14 + 3 unequal charges on the sphere S² with the Coulomb repulsion 1/r

17 classical particles lie on the unit sphere in ℝ³: 14 of kind A with charge q = 1 and 3 of kind B with charge q = 4. A pair at chord distance r has the energy qq′ times 1/r. Enclose the lowest total energy E₀.

Bounds are rounded outwards (lower ones down, upper ones up). Unless stated otherwise, gaps come from the printed bounds.

With t = x·y = 1 − r²/2, two unit charges have f(t) = 1/(2 − 2t)^(1/2). The zonal polynomials of S² are P₁ = t, P₂ = (3t² − 1)/2, P₃ = (5t³ − 3t)/2, P₄ = (35t⁴ − 30t² + 3)/8, … By the addition theorem, Σ_ij z_i z_j P_k(t_ij) ≥ 0 for any weights z.

First take z = q. Then any h = Σ c_k P_k ≤ f with c₁, c₂, … ≥ 0 gives E₀ ≥ [676c₀ − 62h(1)]/2, as Σq = 26 and Σq² = 62. That is the Delsarte–Yudin problem for M = 338/31 ≈ 10.903 equal particles. If their low multipoles vanished, a particle's partners would have Σ t^j = M⟨t^j⟩ − 1, with the uniform average ⟨t^j⟩, that is −1, 2.6344, −1, 1.1806, −1, … The best h of degree m touches f at the nodes t of their Gauss or Radau rule, with weights w, and proves 31 Σ w f. The table uses the unrounded t and w.
m | t (w) | f(t) | lower bound
1 | −0.101 (9.9) | 0.6739 | 206.8
2 | −1 (2.38), 0.184 (7.52) | 0.5000, 0.7826 | 219.3
3 | −0.653 (4.52), 0.363 (5.38) | 0.5501, 0.8858 | 224.86
4 | −1 (0.79), −0.494 (4.33), 0.405 (4.78) | 0.5000, 0.5785, 0.9165 | 225.73

A single h touches f at the same t for all pairs, whatever their charges. Instead give pairs of the kinds a and b their own h_ab = c_ab + Σ G_k[a, b] P_k ≤ f. If the matrices G_k are positive semidefinite, each multipole term T_k = ½ Σ_ij q_i q_j G_k[a_i, a_j] P_k(t_ij) is nonnegative, and E is a constant plus Σ_pairs qq′(f − h_ab) + Σ T_k. A certificate of degree 4, checked in interval arithmetic, is
h_AA = 0.85129 + 0.6028 P₁ + 0.3872 P₂ + 0.2205 P₃ + 0.0848 P₄
h_AB = 0.82321 + 0.5017 P₁ + 0.2544 P₂ + 0.0981 P₃ + 0.0214 P₄
h_BB = 0.78859 + 0.4176 P₁ + 0.1672 P₂ + 0.0437 P₃ + 0.0055 P₄
The G_k pass an exact positivity test, with determinants 2.6×10⁻⁵, 2.0×10⁻⁵, 1.2×10⁻⁵, 8.4×10⁻⁶. The constant is qq′c_ab for each pair, less ½q² Σ_k G_k[a, a] for each particle:
E₀ ≥ 91 × 0.85129 + 168 × 0.82321 + 48 × 0.78859 − 7 × 1.2953 − 24 × 0.634 = 229.33589.

Semidefinite programs give the best certificates. The middle columns are the dual optimum's nearest shell with at least 0.05 partners, as t (partners), and are uncertified.
degree | A around A | A around B | B around B | lower bound | seconds
1 | 0.012 (13) | −0.115 (14) | −0.258 (2) | 207.4 | 0.07
2 | 0.34 (10.54) | 0.156 (9.6) | −0.073 (2) | 220.6 | 0.1
4 | 0.654 (5.25) | 0.339 (7.7) | −0.023 (1.28) | 229.36 | 0.2
5 | 0.694 (4.08) | 0.383 (7.83) | −0.063 (0.78) | 230.309 | 0.2
7 | 0.71 (3.36) | 0.441 (7.06) | −0.5 (2) | 230.887 | 0.3
12 | 0.711 (3.34) | 0.442 (7.02) | −0.5 (2) | 230.897 | 0.6
20 | 0.711 (3.33) | 0.442 (7.01) | −0.5 (2) | 230.898 | 1.1

The best of 800 numerical descents (point group C2v) has its nearest pairs in these ranges (up to four in a row).
pairs | t (partners) | energy of all such pairs
A around A | 0.75 to 0.67 (3.14), 0.59 (0.14), 0.26 to 0.1 (2.29), 0.03 to −0.004 (0.86) | 73.3901
A around B | 0.49 to 0.34 (7.33), −0.14 (1.33), −0.23 (1.33), −0.3 (1.33) | 129.9074
B around B | −0.43 (0.67), −0.53 (1.33) | 27.7297
So 230.898 ≤ E₀ ≤ 231.028. Relative to the correlation energy (the 75.97 saved over random positions), the gap is 7.0% with a single h of degree 4, and with matrices 31% at degree 1, 14% at 2, 2.2% at 4, 0.95% at 5, 0.19% at 7, 0.17% at 12 and 0.17% at 20.

From unrounded values, the last gap comes from f − h on AA pairs (26%), f − h on AB pairs (24%), T₇ (11%), T₅ (10%) and other terms, each no larger (29% in all). In the degree-20 certificate, the top eigenvectors of G₁, G₂, …, times the charges, weight a B 3.16, 2.37, 1.47, 0.52, −0.41, −1.23 times as much as an A, against the charge ratio 4.